Ground state of a quantum graph with four independent loops and two Dirichlet ends

The wires are AB, BE, BH, CF, DG, DH, EH, FG, AO, GO of length 1; AC, CD, EF of length 2. On each, the Hamiltonian is −d²/dx². At an end marked O, ψ = 0. At the vertices A to H, ψ is continuous and its outgoing slopes add up to zero. Bound the lowest level λ₁.

Bounds are rounded outwards (lower ones down, upper ones up), and the tabulated energies are rounded up. Gaps come from the printed bounds.

The total length is 16, and every point has two routes to O that share no wire, so rearrangement onto an interval gives λ₁ ≥ π²/256 ≥ 0.0385.

The torsion function w solves −w″ = 1. Its vertex values, named after the vertices, obey Σ(own − neighbour's)/ℓ = Σℓ/2, summed over a vertex's wires, of lengths ℓ:

5A − 2B − C = 4
−2A + 6B − 2E − 2H = 3
−A + 4C − D − 2F = 5
−C + 5D − 2G − 2H = 4
−2B + 5E − F − 2H = 4
−2C − E + 5F − 2G = 4
−2D − 2F + 6G = 3
−2B − 2D − 2E + 6H = 3

So (A, B, C, D, E, F, G, H) = (4896, 7204, 7408, 7160, 7947, 7123, 5094, 7770)/666.

wire | ℓ | w, with x from the first end | maximum | ∫w | ∫w²
AB | 1 | 272/37 + 2641x/666 − x²/2 | 10.82 at B | 9.17 | 85.0
AC | 2 | 272/37 + 961x/333 − x²/2 | 11.12 at C | 19.14 | 185.6
BE | 1 | 3602/333 + 538x/333 − x²/2 | 11.93 at E | 11.46 | 131.4
BH | 1 | 3602/333 + 899x/666 − x²/2 | 35/3 at H | 11.33 | 128.3
CD | 2 | 3704/333 + 271x/333 − x²/2 | 11.45 at x = 271/333 | 834/37 | 254.1
CF | 1 | 3704/333 + 8x/111 − x²/2 | 11.13 at x = 8/111 | 10.99 | 120.9
DG | 1 | 3580/333 − 1733x/666 − x²/2 | 10.75 at D | 9.28 | 87.0
DH | 1 | 3580/333 + 943x/666 − x²/2 | 35/3 at H | 11.29 | 127.6
EF | 2 | 883/74 + 127x/333 − x²/2 | 12.005 at x = 127/333 | 23.29 | 271.6
EH | 1 | 883/74 + 26x/111 − x²/2 | 11.96 at x = 26/111 | 11.88 | 141.2
FG | 1 | 7123/666 − 848x/333 − x²/2 | 10.70 at F | 9.26 | 86.4
AO | 1 | 272/37 − 507x/74 − x²/2 | 272/37 at A | 3.76 | 18.6
GO | 1 | 283/37 − 529x/74 − x²/2 | 283/37 at G | 3.91 | 20.1

For a positive function, the least value of −w″/w is a lower bound (Barta), so λ₁ ≥ 1/max w ≥ 0.08329. As a trial state, w gives λ₁ ≤ ∫w/∫w² ≈ 157.3/1658, at most 0.09488.

Grounding one more vertex (ψ = 0 there) gives a lowest level of at most λ₂. The new torsion function peaks at 7.188 for A, 5.555 for B, 5.788 for C, 5.116 for D, 5.198 for E, 5.307 for F, 6.838 for G and 4.903 for H. With H grounded it has A = 298/111, B = 251/111, C = 544/111, D = 110/37, E = 577/222, F = 331/74, G = 331/111 and peaks on CF, so Barta gives λ₂ ≥ 0.203.

With more digits, the energy of w is 157.30/1657.9 ≈ 0.09488, and its variance is 16/1657.9 − 0.09488² ≈ 0.000649. Temple's bound is 0.09488 − 0.000649/(0.203 − 0.09488), so λ₁ ≥ 0.08887, above Barta's 0.08329. Each further step solves −v″ = w and replaces w by v. The table gives its energy and variance, and Temple's bound both with λ₂ ≥ 0.203 and with λ₂ ≥ 0.657, which an exact count of levels proves.

step | upper | variance | lower, with 0.203 | with 0.657 | smaller gap/upper | time so far
1 | 0.09488 | 0.000649 | 0.08887 | 0.09372 | 1.2% | <1 ms
2 | 0.09468204 | 1.023×10⁻⁶ | 0.0946725 | 0.0946802 | 0.0019% | 2 ms
3 | 0.094681057 | 8.7×10⁻⁹ | 0.094680976 | 0.094681041 | 1.7×10⁻⁵% | 4 ms